Bounds on the magnetization curve of the mixed-spin (1/2, 1) Heisenberg antiferromagnet on a 1/3-depleted square lattice, J = (1, 1, 1)

Spins 1/2 (A and B sites) and 1 (C sites) sit on an infinite square lattice with 1/3 of its sites removed. Its 2D cell has four sites (A, B, C1, C2), and B(−1,0) is B shifted by (−1,0) cells. Each cell's five bonds form three symmetry classes:
class 1, J₁ = 1: A–B, A–B(−1,0) (making chains)
class 2, J₂ = 1: A–C1, A–C2 (making three-site paths)
class 3, J₃ = 1: C1–C2(0,1) (making dimers)
H = Σ J Sᵢ·Sⱼ − h Σ Sᶻᵢ counts each bond once, with ħ = 1. Bound the ground-state energy per site e at every h ≥ 0, and the field h* at which all spins become polarized.

Decimal bounds and ranges are rounded outwards (lower ends down, upper ends up). Gaps come from the rounded bounds.

Let c₁, c₂, c₃ be the mean of ⟨S·S⟩ over each class, and m that of ⟨Sᶻ⟩, which by site letter is m = (1/4)m(A) + (1/4)m(B) + (1/2)m(C). Then e = (1/2)c₁ + (1/2)c₂ + (1/4)c₃ − hm. A piece with total spin T has Tᶻ ≤ T, so any rising line under its levels, plotted against T, is an operator inequality in Tᶻ. Averaged over the piece's symmetry copies, it holds for these means in any state. S₁, S₂, … are a piece's spins as listed, and a sum of spins shares its letter with its quantum number.

The bond A–B has levels −3/4, 1/4 at T = 0, 1, so c₁ ≥ max[−3/4, m(A) + m(B) − 3/4].
The bond A–C1 has levels −1, 1/2 at T = 1/2, 3/2, so c₂ ≥ max[−1, (3/2)m(A) + (3/2)m(C) − 7/4].
The bond C1–C2(0,1) has levels −2, −1, 1 at T = 0, 1, 2, so c₃ ≥ max[−2, 2m(C) − 2, 4m(C) − 3].
(a) On the four-arm star {A, B, B(−1,0), C1, C2}, K = S₂+S₃+S₄+S₅ and T = S₁+K give S₁·K = (1/2)T(T+1) − (1/2)K(K+1) − 3/8. Its lowest level for each T is −1, −3/2, −2, 3/2 at T = 1/2, 3/2, 5/2, 7/2, and Tᶻ averages to m(A) + 2m(B) + 2m(C). So
  2c₁ + 2c₂ ≥ max[−2, (7/2)m(A) + 7m(B) + 7m(C) − 43/4].
(b) On the two-arm star {A, B, B(−1,0)}, K = S₂+S₃ and T = S₁+K give S₁·K = (1/2)T(T+1) − (1/2)K(K+1) − 3/8. Its lowest level for each T is −1, 1/2 at T = 1/2, 3/2, and Tᶻ averages to m(A) + 2m(B). So
  2c₁ ≥ max[−1, (3/2)m(A) + 3m(B) − 7/4].
(c) On the two-arm star {C1, A, C2(0,1)}, K = S₂+S₃ and T = S₁+K give S₁·K = (1/2)T(T+1) − (1/2)K(K+1) − 1. Its lowest level for each T is −5/2, −1, 3/2 at T = 1/2, 3/2, 5/2, and Tᶻ averages to m(A) + 2m(C). So
  c₂ + c₃ ≥ max[−5/2, (3/2)m(A) + 3m(C) − 13/4, (5/2)m(A) + 5m(C) − 19/4].

Minimizing e under these, with c₁ ≤ 1/4, c₂ ≤ 1/2, c₃ ≤ 1, |m(A)| ≤ 1/2, |m(B)| ≤ 1/2 and |m(C)| ≤ 1, gives a broken line:
h | optimal c₁, c₂, c₃ | optimal m(A), m(B), m(C) | e ≥
0 to 1/2 | −1/2, −1/2, −2 | 0, 1/4, 0 | −1 − (1/16)h
1/2 to 6/7 | −1/5, −4/5, −17/10 | 1/5, 7/20, 3/20 | −37/40 − (17/80)h
6/7 to 9/7 | −1/14, −13/14, −11/7 | 1/14, 1/2, 3/14 | −25/28 − (1/4)h
9/7 to 18/11 | −1/6, −5/6, −1 | −1/18, 1/2, 1/2 | −3/4 − (13/36)h
18/11 to 3 | −2/15, −13/15, −3/5 | −1/90, 1/2, 3/5 | −13/20 − (19/45)h
3 to 4 | −1/4, −3/4, 1/3 | −1/6, 1/2, 5/6 | −5/12 − (1/2)h
4 to 21/5 | −1/2, −1/2, 1 | −1/6, 1/3, 1 | −1/4 − (13/24)h
above 21/5 | 1/4, 1/2, 1 | 1/2, 1/2, 1 | 5/8 − (3/4)h
As e is concave in h, and its slope is at least −3/4, only the corners need proof, each by a positive combination of the inequalities. For example:
  h = 0: e = (1/4)c₃ + (1/2)(c₁ + c₂) ≥ −1/2 − 1/2 = −1
  h = 18/11: e = (3/22)(−m(B)) + (3/44)(c₃ − 4m(C)) + (7/22)(c₁ + c₂) + (1/22)(4c₁ − 3m(A) − 6m(B)) + (1/11)(2c₂ + 2c₃ − 3m(A) − 6m(C)) ≥ −3/44 − 9/44 − 7/22 − 7/44 − 13/22 = −59/44
  h = 21/5: e = (1/20)(−m(C)) + (7/40)(2c₂ − 3m(A) − 3m(C)) + (1/4)(c₃ − 4m(C)) + (3/80)(4c₁ + 4c₂ − 7m(A) − 14m(B) − 14m(C)) + (7/80)(4c₁ − 3m(A) − 6m(B)) ≥ −1/20 − 49/80 − 3/4 − 129/160 − 49/160 = −101/40

Trial states give upper bounds. In the cone state the spins have azimuth 0° at A, 180° at B, 180° at C1, 180° at C2, advancing by 0° and 180° per cell along the axes, and one polar angle θ. So e ≤ −(5/8) sin²θ + (5/8) cos²θ − (3/4)h cos θ, which is least at cos θ = (3/10)h, up to 1.
State 1 has A down and the rest up: c₁ = −1/4, c₂ = −1/2, c₃ = 1 and m = 1/2, so e ≤ −1/8 − (1/2)h.
State 2 has all spins up: c₁ = 1/4, c₂ = 1/2, c₃ = 1 and m = 3/4, so e ≤ 5/8 − (3/4)h.

The pieces are added one at a time below. Gaps are relative to 0.625, the size of the trial energy at h = 0. The last column is what the inequalities allow once e is at most the trial energy, before that is rounded.
h | e ≥ from bonds | with (a) | with (b) | with (c) | e ≤ | gap | m over its saturated value
0 | −1.375 | −1.000 | −1.000 | −1.000 | −0.625 (cone) | 60% | ≤ 0.58
1 | −1.375 | −1.188 | −1.188 | −1.143 | −0.737 (cone) | 65% | ≤ 0.75
2 | −1.625 | −1.550 | −1.528 | −1.495 | −1.125 (state 1) | 59% | 0.08 to 0.85
3 | −2.125 | −1.965 | −1.917 | −1.917 | −1.637 (cone) | 45% | 0.33 to 0.99
4 | −2.625 | −2.465 | −2.417 | −2.417 | −2.375 (state 2) | 6.7% | 0.61 to 1.00

Above h = 21/5 the lower bound equals the polarized state's energy, so h* ≤ 21/5. The cone is lower than that state up to h = 10/3. Small tilts εu, with u = 3, −1, −1, −1 on A, B, C1, C2 and reversed with each step along the second axis, do better. As Σ(uᵢ − uⱼ)² is 32, 32 and 4 by class, they change a cell's energy by ε²/2 times hΣSᵢuᵢ² − ΣJSᵢSⱼ(uᵢ − uⱼ)² = 7h − 28, which is negative for h < 4. So 4.000 ≤ h* ≤ 4.200.